Two-electron density-matrix bounds for thiazole (C₃H₃NS), (10e, 10o)

The model geometry is planar Cs, with these bond lengths in Å: C1–C2 1.36; C1–N 1.35; C2–S 1.72; C3–S 1.74; C3–N 1.28; C1–H1 1.07; C2–H2 1.07; C3–H3 1.07. Angles: N–C1–C2 115°, S–C2–C1 110°, H1–C1–C2 126°, H2–C2–C1 129°, H3–C3–N 124°. H is the Coulomb Hamiltonian of 10 electrons in the 10 natural orbitals of a ¹A′ CASSCF/def2-SVP solution, with 17 inner orbitals (15 a′, 2 a″) kept full. This finite model is defined by its integrals in double precision, and its lower bounds say nothing about the continuum.

Orbitals (Cs labels; main atomic weights):
1 (a′): σ(C1–C2, C1–N); C2 2p 23%, C1 2s 21%, C1 2p 20%
2 (a′): σ(C3–H3); H3 1s 38%, C3 2p 35%
3 (a′): σ(C1–C2, C1–N); C1 2p 40%, N 2p 33%
4 (a″): π(C1–C2, C1–N); C1 2p 39%, N 2p 38%
5 (a″): π(C1–C2, C3–N); C2 2p 35%, C3 2p 34%, N 2p 18%
6 (a″): π*(C–C, C–S, C–N); C3 2p 38%, C2 2p 27%, N 2p 14%
7 (a″): π*(C–C, C–N); C1 2p 40%, N 2p 29%
8 (a′): σ*(C1–C2, C1–N); C1 2s 37%, N 2p 20%, C1 2p 17%
9 (a′): σ*(C3–H3); H3 1s 53%, C3 2p 22%
10 (a′): σ*(C1–C2, C1–N); C1 2p 45%, C2 2p 16%, C2 2s 15%

The determinant Φ with occupations |2222200000⟩ lies at −567.0459 hartree. E is H's lowest singlet eigenvalue, in millihartree (mEh) from there, and −E will be called the correlation energy. How closely does each positivity condition bound E, and what does it forbid?

Energy bounds are rounded outwards (lower ones down, upper ones up). The gaps and percentages that follow come from the printed numbers, and are rounded down where marked ≥.

⟨H⟩ is linear in the one- and two-electron density matrices (the moments), so its minimum under conditions that every state obeys is a lower bound, here certified in interval arithmetic. The minimizing moments are called the optimum. With annihilators a, occupations n = a†a and their total N, ⟨B†B⟩ ≥ 0 for any linear combination B of monomials aa (D), a†a† (Q) or a†a (G). For aaa (T1) or a†aa (T2), the three-electron terms cancel in ⟨B†B + BB†⟩ ≥ 0. The moments are spin-invariant, and obey the sum rules ⟨X(N − 10)⟩ = ⟨XS_z⟩ = 0 for X = 1 or a†a. So the 10 electrons form 15 singlet and 30 triplet pairs, as do the 10 holes. The 1,358 distinct moments fill blocks of these sizes.
operators | A′ | A″
D, Q, spin 0 | 31 | 24
D, Q, spin 1 | 21 | 24
G, spin 0 | 52 | 48
G, spin 1 | 52 | 48
T1, spin 1/2 | 166 | 164
T1, spin 3/2 | 56 | 64
T2, spin 1/2 | 504 | 496
T2, spin 3/2 | 222 | 228

H couples Φ by V = 120 mEh to a function with occupations |2221111000⟩ that lies Δ = 918 above it, so those two alone reach about Δ/2 − √(V² + Δ²/4) = −15. Full CI (9,772 ¹A′ functions) gives a state Ψ with the leading weights |2222200000⟩ 0.907, |2221111000⟩ 0.023, |2222020000⟩ 0.021, |2220202000⟩ 0.0064, |2022200020⟩ 0.0053, |2222002000⟩ 0.0036 and occupations 1.985, 1.982, 1.979, 1.945, 1.917, 0.081, 0.058, 0.020, 0.017, 0.016. Ψ proves E ≤ −125.128 and is numerically exact, so a lower bound's gap to that is its own slack. Among cheaper upper bounds, CISD (183 functions) gives −117.0, CISDT (1,035 functions) gives −117.6 and CISDTQ (3,333 functions) gives −124.92.

In the ladder, Pauli caps each spin orbital at one electron. An eigenvalue is the least value of a condition's mean square over B with coefficients of norm 1, and the last column has those below −10⁻⁵ of the next two conditions, at each optimum.
conditions | E ≥ | gap | gap over −E | seconds | eigenvalues
D | −7744 | 7618.872 | 6089% | 2.3 | Q −4.0, G −20
D+Pauli | −5173 | 5047.872 | 4034% | 2.2 | Q −1.0, G −7.3
DQ | −2430 | 2304.872 | 1842% | 1.8 | G −4.0, T1 −0.50
DG | −148.9 | 23.772 | 19% | 2.3 | Q −0.034, T1 −0.034
DQG | −144.84 | 19.712 | 16% | 3.6 | T1 −0.0089, T2 −0.015
DQG+T1 | −130.84 | 5.712 | 4.6% | 6.5 | T2 −0.0039
DQG+T2 | −125.769 | 0.641 | 0.51% | 66 | –
DQG+T1+T2 | −125.769 | 0.641 | 0.51% | 66 | –

D alone lets orbital 2 [σ(C3–H3)] hold 4.91 electrons, and Pauli closes 34% of the D gap.

The D+Pauli optimum violates Q, for example on orbital 2 [σ(C3–H3)]. For B = a†₂↑a†₂↓, B†B = (1−n₂↑)(1−n₂↓) = 1 − n₂↑ − n₂↓ + n₂↑n₂↓ has the mean 0.006 in Ψ, but −0.894 in that optimum. In all, Q closes 54% of the D+Pauli gap. Imposing this inequality alone gives E ≥ −5091, or 3.0% of the gain from Q.

The DQ optimum violates G, for example on orbitals 2 [σ(C3–H3)], 8 [σ*(C1–C2, C1–N)], 9 [σ*(C3–H3)] and 10 [σ*(C1–C2, C1–N)]. Take B₁ = a†₂↑a₁₀↓ and B₂ = a†₉↑a₈↓.
rounded mean of | Ψ | DQ
B₁†B₁ = (1−n₂↑)n₁₀↓ = n₁₀↓ − n₂↑n₁₀↓ | 0.000 | 0.247
B₂†B₂ = n₈↓(1−n₉↑) = n₈↓ − n₈↓n₉↑ | 0.010 | 0.171
B₁†B₂ = a†₁₀↓a₂↑a†₉↑a₈↓ = −a†₉↑a†₁₀↓a₈↓a₂↑ | 0.000 | −0.961
In the last column the cross term's size exceeds the Cauchy–Schwarz limit √(0.247×0.171) = 0.206. For B = B₁ + B₂, ⟨B†B⟩ = 0.247 + 0.171 − 2×0.961 = −1.504, against 0.010 in Ψ. In all, G closes 99.1% of the DQ gap. Imposing this 2×2 block alone gives E ≥ −2426, or 0.2% of the gain from G. All of G on these 4 orbitals gives E ≥ −2306, or 5.4% of that gain.

The DG optimum violates Q, for example on orbitals 3 [σ(C1–C2, C1–N)], 5 [π(C1–C2, C3–N)] and 6 [π*(C–C, C–S, C–N)]. Take B₁ = a†₆↑a†₆↓, B₂ = a†₅↑a†₅↓ and B₃ = a†₃↑a†₃↓.
rounded mean of | Ψ | DG
B₁†B₁ = (1−n₆↑)(1−n₆↓) = 1 − n₆↑ − n₆↓ + n₆↑n₆↓ | 0.944 | 0.942
B₂†B₂ = (1−n₅↑)(1−n₅↓) = 1 − n₅↑ − n₅↓ + n₅↑n₅↓ | 0.026 | 0.032
B₃†B₃ = (1−n₃↑)(1−n₃↓) = 1 − n₃↑ − n₃↓ + n₃↑n₃↓ | 0.004 | 0.002
B₁†B₂ = a₆↓a₆↑a†₅↑a†₅↓ = a†₅↑a†₅↓a₆↓a₆↑ | −0.144 | −0.161
B₁†B₃ = a₆↓a₆↑a†₃↑a†₃↓ = a†₃↑a†₃↓a₆↓a₆↑ | −0.007 | −0.040
B₂†B₃ = a₅↓a₅↑a†₃↑a†₃↓ = a†₃↑a†₃↓a₅↓a₅↑ | 0.002 | −0.006
For B = B₁ + 3B₂ + 4B₃, the last column gives ⟨B†B⟩ = 0.942 + 9×0.032 + 16×0.002 − 6×0.161 − 8×0.040 − 24×0.006 = −0.168, against 0.370 in Ψ. In all, Q closes 17% of the DG gap. Imposing this 3×3 block alone gains next to nothing. All of Q on these 3 orbitals gains next to nothing.

The DQG optimum violates T1, for example on orbitals 4 [π(C1–C2, C1–N)], 5 [π(C1–C2, C3–N)], 6 [π*(C–C, C–S, C–N)] and 7 [π*(C–C, C–N)]. Take B₁ = a₇↑a₅↓a₅↑ and B₂ = a₆↑a₅↓a₄↑ (braces are anticommutators).
rounded mean of | Ψ | DQG
{B₁†, B₁} = n₅↑n₅↓n₇↑ + (1−n₅↑)(1−n₅↓)(1−n₇↑) = 1 − n₅↑ − n₅↓ − n₇↑ + n₅↑n₅↓ + n₅↑n₇↑ + n₅↓n₇↑ | 0.0322 | 0.0313
{B₂†, B₂} = n₄↑n₅↓n₆↑ + (1−n₄↑)(1−n₅↓)(1−n₆↑) | 0.0070 | 0.0018
{B₁†, B₂} = [n₅↓ + (1−n₅↓)]a†₅↑a†₇↑a₆↑a₄↑ = a†₅↑a†₇↑a₆↑a₄↑ | 0.0125 | 0.0107
In the last column the cross term's size exceeds the Cauchy–Schwarz limit √(0.0313×0.0018) = 0.0075. For B = B₁ − 3B₂, ⟨B†B + BB†⟩ = 0.0313 + 9×0.0018 − 6×0.0107 = −0.0167, against 0.0202 in Ψ. In all, T1 closes 71% of the DQG gap. Imposing this 2×2 block alone gives E ≥ −144.81, or 0.2% of the gain from T1. All of T1 on these 4 orbitals gives E ≥ −143.71, or 8.1% of that gain.

The DQG optimum violates T2, for example on orbitals 4 [π(C1–C2, C1–N)], 6 [π*(C–C, C–S, C–N)] and 7 [π*(C–C, C–N)]. Take B₁ = a†₇↓a₆↑a₄↑ and B₂ = a†₆↓a₇↑a₄↑.
rounded mean of | Ψ | DQG
{B₁†, B₁} = n₄↑n₆↑(1−n₇↓) + (1−n₄↑)(1−n₆↑)n₇↓ = n₇↓ + n₄↑n₆↑ − n₄↑n₇↓ − n₆↑n₇↓ | 0.0307 | 0.0301
{B₂†, B₂} = n₄↑(1−n₆↓)n₇↑ + (1−n₄↑)n₆↓(1−n₇↑) | 0.0090 | 0.0053
{B₁†, B₂} = −[n₄↑ + (1−n₄↑)]a†₆↑a†₆↓a₇↓a₇↑ = −a†₆↑a†₆↓a₇↓a₇↑ | −0.0132 | −0.0158
In the last column the cross term's size exceeds the Cauchy–Schwarz limit √(0.0301×0.0053) = 0.0126. For B = B₁ + 2B₂, ⟨B†B + BB†⟩ = 0.0301 + 4×0.0053 − 4×0.0158 = −0.0119, against 0.0139 in Ψ. In all, T2 closes 97% of the DQG gap. Imposing this 2×2 block alone gives E ≥ −144.81, or 0.2% of the gain from T2. All of T2 on these 3 orbitals gives E ≥ −144.72, or 0.6% of that gain.

T2 closes 89% of the DQG+T1 gap. Its eigenvalue −0.0039 at that optimum belongs to B = 0.40 a†₆↓a₇↓a₅↑ + 0.36 a†₆↑a₇↑a₅↑ + 0.29 a†₄↓a₅↓a₅↑ − 0.17 n₇↓a₄↑ + 0.15 n₅↑a₄↑ + …

The optima's moments, here and above, are uncertified. In this selection, n with no arrow counts both spins, and S is an orbital's spin.
rounded mean of | Ψ | DQG+T1+T2 | DQG+T1 | DQG | DQ
n₁ | 1.985 | 1.985 | 1.984 | 1.980 | 1.000
n₂ | 1.982 | 1.982 | 1.981 | 1.979 | 1.000
n₃ | 1.979 | 1.979 | 1.975 | 1.976 | 1.000
n₄ | 1.945 | 1.944 | 1.943 | 1.936 | 1.000
n₅ | 1.917 | 1.916 | 1.914 | 1.905 | 1.000
n₆ | 0.081 | 0.082 | 0.087 | 0.094 | 1.000
n₇ | 0.058 | 0.058 | 0.061 | 0.065 | 1.000
n₈ | 0.020 | 0.020 | 0.021 | 0.024 | 1.000
n₉ | 0.017 | 0.017 | 0.019 | 0.020 | 1.000
n₁₀ | 0.016 | 0.016 | 0.017 | 0.020 | 1.000
a†₆↑a†₆↓a₅↓a₅↑ | −0.144 | −0.144 | −0.147 | −0.159 | 0.205
a†₇↑a†₇↓a₄↓a₄↑ | −0.082 | −0.082 | −0.086 | −0.096 | 0.203
a†₉↑a†₉↓a₂↓a₂↑ | −0.076 | −0.076 | −0.076 | −0.081 | −0.074
S₄·S₅ | −0.014 | −0.014 | −0.012 | −0.008 | 0.146
S₆·S₇ | −0.014 | −0.014 | −0.011 | −0.008 | 0.159

So −125.769 ≤ E ≤ −125.128. CISD provably holds at least 117.0/144.84 ≥ 80.7% of the correlation energy by DQG, and 117.0/125.769 ≥ 93.0% by DQG+T1+T2.